Choosing N-representability conditions beyond P, Q and G: 8 electrons in 6 orbitals of [O=CH···H···NO]⁻ with H1 1.50 Å from C and 1.18 Å from N

The reacting complex [O=CH···H···NO]⁻, with H1 1.50 Å from C and 1.18 Å from N, in a straight line. Bond lengths in Å: C–O3 1.19. We keep 8 electrons in 6 localized RHF/6-31G* orbitals, and freeze the other 24. Filled in the mean field: 1 = σ(H1–N), 2 = sp(N), 3 = π(C–O3), 4 = σ(H1–C). Empty: 5 = π*(C–O3), 6 = σ*(C–H1–N).

H = Σ h_pq E_pq + ½ Σ (pq|rs)(E_pq E_rs − δ_qr E_ps), where E_pq = a_p†a_q + b_p†b_q, and a and b annihilate up and down electrons. Our bounds are for this finite model, defined by these rounded integrals, with h_pq = h_qp, (pq|rs) = (qp|rs) = (rs|pq) and all others zero. Repulsion integrals under 3 were replaced by their mean field. All energies are in millihartree.
h11 = −3424, h22 = −2987, h33 = −2296, h44 = −2777, h55 = −2105, h66 = −2372, h12 = −208, h14 = −114, h16 = −127, h24 = 37, h26 = −93, h35 = −139, h46 = 96
(11|11) = 789, (11|22) = 538, (11|33) = 194, (11|44) = 341, (11|55) = 225, (11|66) = 596, (22|22) = 784, (22|33) = 153, (22|44) = 229, (22|55) = 168, (22|66) = 403, (33|33) = 599, (33|44) = 360, (33|55) = 516, (33|66) = 269, (44|44) = 643, (44|55) = 475, (44|66) = 483, (55|55) = 562, (55|66) = 332, (66|66) = 621
(12|12) = 30, (14|14) = 14, (16|16) = 134, (26|26) = 20, (34|34) = 15, (35|35) = 143, (36|36) = 3, (45|45) = 53, (46|46) = 93, (56|56) = 12
(11|12) = 19, (11|16) = 94, (11|24) = −7, (11|26) = 29, (11|35) = 27, (11|46) = −106, (22|12) = 19, (22|14) = −21, (22|16) = 130, (22|24) = 13, (22|26) = −17, (22|35) = 14, (22|46) = −64, (33|14) = −4, (33|16) = −34, (33|24) = −4, (33|26) = 9, (33|35) = −104, (33|46) = 63, (44|14) = 11, (44|16) = −80, (44|24) = −13, (44|26) = 23, (44|35) = 94, (44|46) = 81, (55|14) = −7, (55|16) = −47, (55|24) = −6, (55|26) = 12, (55|35) = 12, (55|46) = 97, (66|14) = 26, (66|16) = −38, (66|24) = −13, (66|26) = 33, (66|35) = 52, (66|46) = −61
(12|16) = 13, (12|24) = −4, (12|26) = 18, (14|16) = −36, (14|24) = −3, (14|26) = 5, (14|46) = −19, (15|45) = −4, (16|24) = 8, (16|26) = −12, (16|35) = −11, (24|26) = −6, (26|46) = −7, (34|36) = 6, (34|45) = 27, (34|56) = 11, (35|46) = 27, (36|45) = 10, (36|56) = 5, (45|56) = 22

How cheaply can we bound the energy E of the lowest singlet to within 0.4? The variational 2-RDM (two-electron reduced density matrix) lower bound, or bootstrap, is a semidefinite program. Its unknowns are the one- and two-body moments (expectation values), and it minimizes ⟨H⟩ under conditions that the true state meets. The moments that it finds, the minimizer, need not be those of any state. They can be taken real, and averaged over spin rotations and the changes of orbitals' signs that leave H unchanged. We start with the sum rules ⟨N⟩ = 8, ⟨E_pq N⟩ = 8⟨E_pq⟩ and ⟨S²⟩ = 0, and with ⟨O†O⟩ ≥ 0 for every O that removes two electrons (the P condition), adds two (Q) or moves one (G). At each step we try further conditions, going on to larger ones, up to a limit, if none gains much. We shortlist them by their results, and from that list keep the cheapest that meets the target, or else the cheapest that gains at least three quarters as much as the best.

For orbital 1, say, α1 = a1†a1, β1 = b1†b1, α1′ = 1 − α1, n1 = E11, m1 = 2 − n1, S1 is its spin, and s1 and d1 project on single and double occupation. A configuration lists the number of electrons in each orbital. The upper bound comes from a trial state, here the lowest singlet eigenvector, at −13052.555. Its main configurations, with their weights rounded down, are 222200 96.1%, 220220 2.4%, 022202 0.41%, 222020 0.27%, 222002 0.23%, 221210 0.19%. Numbers are computed in floating point unless they are called proved. Proved bounds are rounded outwards. Unproved energies and gains can be off by 1 in their last digit, as we round them so that they add up. Working uses the printed numbers, an expectation value given without working uses the unrounded moments, and a 0 may be a small number rounded.

Step 1. P, Q and G give −13055.070, which leaves a gap of 2.515. We show a few of the moments, rounded, in units of 10⁻⁴. We mostly pick ones that differ a lot from the trial state's, or that a test below depends on.
moment | meaning | trial state | minimizer
d6 | σ*(C–H1–N) doubly occupied | 72 | 88
m1n5 | holes in σ(H1–N) times electrons in π*(C–O3) | 11 | 106
m1n6 | holes in σ(H1–N) times electrons in σ*(C–H1–N) | 180 | 229
m4n6 | holes in σ(H1–C) times electrons in σ*(C–H1–N) | 118 | 222
n5n6 | electrons in π*(C–O3) times electrons in σ*(C–H1–N) | 27 | 185
S3·S6 | spin correlation of π(C–O3) and σ*(C–H1–N) | 4 | 8
E61² | a pair from σ(H1–N) to σ*(C–H1–N) | −1291 | −1392
Against the trial state, the minimizer changes the terms of H that move no electrons by +4.08. Among the others, it saves most on moving a pair from σ(H1–N) to σ*(C–H1–N) (−1.35), then an electron from σ(H1–C) to σ*(C–H1–N) (−1.27), then a pair from σ(H1–C) to σ*(C–H1–N) (−1.18).
With K = n5 + n6 electrons excited, ⟨K(K − 1)⟩/⟨K⟩ would be 1 for double excitations alone. It is 1.00 in the trial state and 1.39 in the minimizer, whose excitations come in larger bunches.

To find the numbered tests, we scan thousands of simple inequalities at the minimizer, and pick a few that it breaks, favouring short ones with a large estimated gain.

Erdahl's T1 condition is ⟨O†O + OO†⟩ ≥ 0 for any sum O of products of three annihilators. The three-body terms cancel.
(1) This tests the amplitude for moving a pair from σ(H1–C) to π*(C–O3) with the T1 operators u = a4b4a6, v = a1b1a6 and w = a5b5a6, writing (u,v) for ⟨u†v + vu†⟩.
(u,u) = ⟨α4β4α6 + α4′β4′α6′⟩ = ⟨α6 + α4′β4′ − α4′α6 − β4′α6⟩ = 93 + 68 − 57 − 54 = 50
(v,v) = ⟨α1β1α6 + α1′β1′α6′⟩ = ⟨α6 + α1′β1′ − α1′α6 − β1′α6⟩ = 93 + 50 − 58 − 56 = 29
(w,w) = ⟨α5β5α6 + α5′β5′α6′⟩ = ⟨1 − α5 − β5 − α6 + α5β5 + α5α6 + β5α6⟩ = 10000 − 316 − 316 − 93 + 293 + 44 + 49 = 9661
(u,v) = ⟨a4†b4†b1a1⟩ = 35
(u,w) = ⟨a5†b5†b4a4⟩ = −594
(v,w) = ⟨a5†b5†b1a1⟩ = 69
For O = 18u − 15v + w, (O,O) = 324(50) + 225(29) + 9661 − 540(35) + 36(−594) − 30(69) = −9968, which is impossible. The trial state gives 5735. Mixing in 9968/15703 ≈ 63% of the trial state would repair it, so alone it can close at most that much of the gap.

(2) The spin of π(C–O3) can couple to σ*(C–H1–N) only while that holds one electron, and S3·S6 is −¾ in a singlet and ¼ in a triplet. So S3·S6 ≤ ¼ s6.
⟨¼ s6 − S3·S6⟩ = ¼(10) − 8 = −5.5, which is impossible. The trial state gives 1.2. So alone it can close at most 5.5/6.7 ≈ 82% of the gap.

T2 is like T1, but for products of a creator followed by two annihilators. Braces limit O to some orbitals. Three sets in braces give the orbitals for each of O's three factors. Doublet or quartet limits O to that spin. We can ask that a few orbitals have a positive reduced density matrix, with only the electron numbers and spins that the other orbitals can complete. Its higher moments are new unknowns, shared with any other condition on those orbitals.
A condition's cost is its number of Lagrange multipliers: one for an equation or inequality, and r(r + 1)/2 for each spin block with r rows, which makes 2034 for P, Q and G. Its least eigenvalue is that of its matrix at the current minimizer, in the moments' units, with a row for each distinct product of operators. Its gain is the rise in the bound when we add it and solve again. A density matrix has a row for each allowed state. Higher moments are chosen to make the least eigenvalue as large as possible, even where kept conditions share them.
To search for good orbitals for a type of condition, we estimate the gains of many choices, solve with up to three of the most promising, and list the best. Other candidates may just take the orbitals of a numbered test. In all we solve with 14 conditions, and list 9.
condition | cost | least eigenvalue | gain
(1) alone | 1 | – | 0.385
(2) alone | 1 | – | 0.027
(1) with any coefficients | 6 | −18 | 0.421
density matrix of {3,6} | 15 | −2.7 | 0.027
T2 on {4,6} | 39 | −4.1 | 0.029
density matrices of {1,3,4}, {1,4,5} and {3,4,6} | 273 | −3.1 | 1.159
T2 on {3,4,6}†{3,4}{4,6} | 276 | −24 | 0.439
quartet T2 on {1,3,4,6}†{3,5,6}{4,5,6} | 300 | −21 | 1.346
doublet T1 on {4,5,6}{4,5,6}{1,3,5,6} | 351 | −21 | 0.818
We keep the density matrices of {1,3,4}, {1,4,5} and {3,4,6}, and the gap falls to 1.356.

Step 2.
moment | meaning | trial state | minimizer
m1n5 | holes in σ(H1–N) times electrons in π*(C–O3) | 11 | 65
m1n6 | holes in σ(H1–N) times electrons in σ*(C–H1–N) | 180 | 208
n5n6 | electrons in π*(C–O3) times electrons in σ*(C–H1–N) | 27 | 139
E64² | a pair from σ(H1–C) to σ*(C–H1–N) | −986 | −1062
E64n6 | an electron from σ(H1–C) to σ*(C–H1–N), times electrons in σ*(C–H1–N) | 9 | 19
⟨K(K − 1)⟩/⟨K⟩ is 1.25, against 1.00 in the trial state.

(3) This tests the amplitude for moving a pair from σ(H1–C) to σ*(C–H1–N) with the T1 operators u = a1a6b6, v = a1b4a6 and w = a1a4b4.
(u,u) = ⟨α1α6β6 + α1′α6′β6′⟩ = ⟨α1′ − α1′α6 − α1′β6 + α6β6⟩ = 30
(v,v) = ⟨α1β4α6 + α1′β4′α6′⟩ = ⟨α6 + α1′β4′ − α1′α6 − β4′α6⟩ = 7
(w,w) = ⟨α1α4β4 + α1′α4′β4′⟩ = ⟨1 − α1′ − α4′ − β4′ + α1′α4′ + α1′β4′ + α4′β4′⟩ = 9881
(u,v) = ⟨b6†b4α1′ − b6†b4α6⟩ = −12
(u,w) = ⟨a6†b6†b4a4⟩ = −531
(v,w) = ⟨−a6†a4 + a6†a4α1′ + a6†a4β4′⟩ = 93
For O = 20u + 15v + w, (O,O) = 400(30) + 225(7) + 9881 + 600(−12) + 40(−531) + 30(93) = −2194, which is impossible. The trial state gives 3408. So alone it can close at most 2194/5602 ≈ 39% of the gap.

T2′ extends T2 by letting each of its two squares add its own single annihilators, on any of the same orbitals, to O.
We solve with 10 conditions, and list 6.
condition | cost | least eigenvalue | gain
(3) alone | 1 | – | 0.052
T2 on {1,2} | 39 | 0.86 | 0.000
T2 on {1,4,6}†{6}{3,5} | 99 | −3.3 | 0.053
density matrices of {1,4,6}, {3,5,6} and {4,5,6} | 273 | −1.0 | 0.567
quartet T2 on {1,3,4,6}†{3,5,6}{4,5,6} | 300 | −12 | 0.470
T2′ on {3,4}†{3,4}{5,6} | 336 | −5.7 | 0.070
We keep the density matrices of {1,4,6}, {3,5,6} and {4,5,6}, and the gap falls to 0.789.

Step 3.
moment | meaning | trial state | minimizer
n5 | electrons in π*(C–O3) | 587 | 605
m3n5 | holes in π(C–O3) times electrons in π*(C–O3) | 1016 | 1043
m4n6 | holes in σ(H1–C) times electrons in σ*(C–H1–N) | 118 | 141
n5n6 | electrons in π*(C–O3) times electrons in σ*(C–H1–N) | 27 | 64
E53E64 | electrons from π(C–O3) to π*(C–O3) and from σ(H1–C) to σ*(C–H1–N) | −578 | −682

(4) This tests the amplitude for moving a pair from σ(H1–C) to π*(C–O3) with the T1 operators u = a3a5b5, v = a4b5a6, w = a3a4b4 and x = a3a6b6.
(u,u) = ⟨α3α5β5 + α3′α5′β5′⟩ = ⟨α3′ − α3′α5 − α3′β5 + α5β5⟩ = 268 − 268 − 254 + 281 = 27
(v,v) = ⟨α4β5α6 + α4′β5′α6′⟩ = ⟨α4′ − α4′β5 − α4′α6 + β5α6⟩ = 67 − 40 − 37 + 19 = 9
(w,w) = ⟨α3α4β4 + α3′α4′β4′⟩ = ⟨1 − α3′ − α4′ − β4′ + α3′α4′ + α3′β4′ + α4′β4′⟩ = 10000 − 268 − 67 − 67 + 6 + 13 + 55 = 9672
(x,x) = ⟨α3α6β6 + α3′α6′β6′⟩ = ⟨α3′ − α3′α6 − α3′β6 + α6β6⟩ = 268 − 10 − 11 + 77 = 324
(u,v) = ⟨−a4†a6†a5a3⟩ = 4
(u,w) = ⟨a5†b5†b4a4⟩ = −508
(u,x) = ⟨a6†b6†b5a5⟩ = 24
(v,w) = ⟨a6†b5†b4a3⟩ = −164
(v,x) = ⟨−a3†b6†b5a4⟩ = 37
(w,x) = ⟨a6†b6†b4a4⟩ = −514
For O = 16u + 15v + w − x, (O,O) = 256(27) + 225(9) + 9672 + 324 + 480(4) + 32(−508) − 32(24) + 30(−164) − 30(37) − 2(−514) = −1173, which is impossible. The trial state gives 1089.

We solve with 10 conditions, and list 7.
condition | cost | least eigenvalue | gain
doublet T1 on {3,5}{3,5}{2,4,6} | 78 | −6.6 | 0.067
T1 on {3,4}{4,5,6}{4,5,6} | 130 | −6.9 | 0.131
T2 on {3,5}†{3,5}{4,6} | 172 | −7.4 | 0.142
T1 on {3,4,5,6} | 220 | −7.2 | 0.144
density matrices of {1,2,4}, {1,2,5} and {3,4,5} | 273 | −0.24 | 0.157
quartet T2 on {1,3,4,6}†{3,5,6}{4,5,6} | 300 | −7.4 | 0.253
quartet T2 on {3,4,5,6} | 300 | −8.4 | 0.265
We keep quartet T2 on {3,4,5,6}, and the gap falls to 0.524.

Step 4.
moment | meaning | trial state | minimizer
n5 | electrons in π*(C–O3) | 587 | 605
m1n5 | holes in σ(H1–N) times electrons in π*(C–O3) | 11 | 27
n5n6 | electrons in π*(C–O3) times electrons in σ*(C–H1–N) | 27 | 55
E61E53 | electrons from σ(H1–N) to σ*(C–H1–N) and from π(C–O3) to π*(C–O3) | 265 | 364
E63E54 | electrons from π(C–O3) to σ*(C–H1–N) and from σ(H1–C) to π*(C–O3) | −103 | −197
Against the trial state, the minimizer changes the terms of H that move no electrons by +1.28. Among the others, it saves most on moving two electrons from π(C–O3) and σ(H1–C) to π*(C–O3) and σ*(C–H1–N) (−0.28), then two electrons from σ(H1–N) and π(C–O3) to π*(C–O3) and σ*(C–H1–N) (−0.22), then an electron from σ(H1–N) to sp(N) (−0.18).

We solve with 20 conditions, and list 12.
condition | cost | least eigenvalue | gain
T2 on {1,4,6}†{6}{3,5} | 99 | −0.21 | 0.001
T1 on {1,2,4,6} | 220 | −2.2 | 0.095
density matrices of {1,2,3}, {1,2,4} and {2,4,6} | 273 | −0.22 | 0.092
quartet T2 on {1,3,4,6}†{3,5,6}{4,5,6} | 300 | −0.98 | 0.046
quartet T2 on {1,4,5,6}†{3,5,6}{4,5,6} | 300 | −1.5 | 0.046
T2′ on {4,6}†{3,5}{4,6} | 336 | −1.5 | 0.008
T2′ on {1,2,4} | 606 | −1.3 | 0.007
T1 on {1,2,4,5,6} | 875 | −2.5 | 0.113
T2′ on {1,2,4,6}†{3,6}{5,6} | 898 | −0.58 | 0.006
density matrices of {1,2,4,6} and {3,4,5,6} | 1014 | −0.33 | 0.412
quartet T2 on {3,4,5,6}†{1,3,4,5,6}{2,3,4,5,6} | 1830 | −4.1 | 0.292
T2 on {1,3,4,6}†{3,5}{1,4,5,6} | 2236 | −5.0 | 0.143
We keep the density matrices of {1,2,4,6} and {3,4,5,6}, and the gap falls to 0.112.

These four additions cost 1860, and meet the target. Leaving out each addition in turn would lose 0.004, 0.000, 0.000 and 0.412. So quartet T2 on {3,4,5,6}, the costliest that the target can spare, could now be dropped, which would save 300 and leave a gap of 0.112. For comparison, P, Q and G would leave 0.589 with all of T1 at a cost of 2695, or 0.004 with all of T2′ at a cost of 30201.

For the conditions that we kept, the Lagrange multipliers write H as a constant plus terms with nonnegative expectation values (a sum-of-squares certificate, too long to print). Rounding them and the trial state, checking in exact arithmetic and rounding the result outwards proves −13052.668 ≤ E ≤ −13052.555.
Evaluating the certificate in the trial state shows where the remaining gap is, rounded so as to add up: 0.001 in P, 0.004 in Q, 0.075 in G, 0.008 in the density matrices of {1,3,4}, {1,4,5} and {3,4,6}, 0.001 in the density matrices of {1,4,6}, {3,5,6} and {4,5,6} and 0.023 in the density matrices of {1,2,4,6} and {3,4,5,6}. The other condition has under 0.001.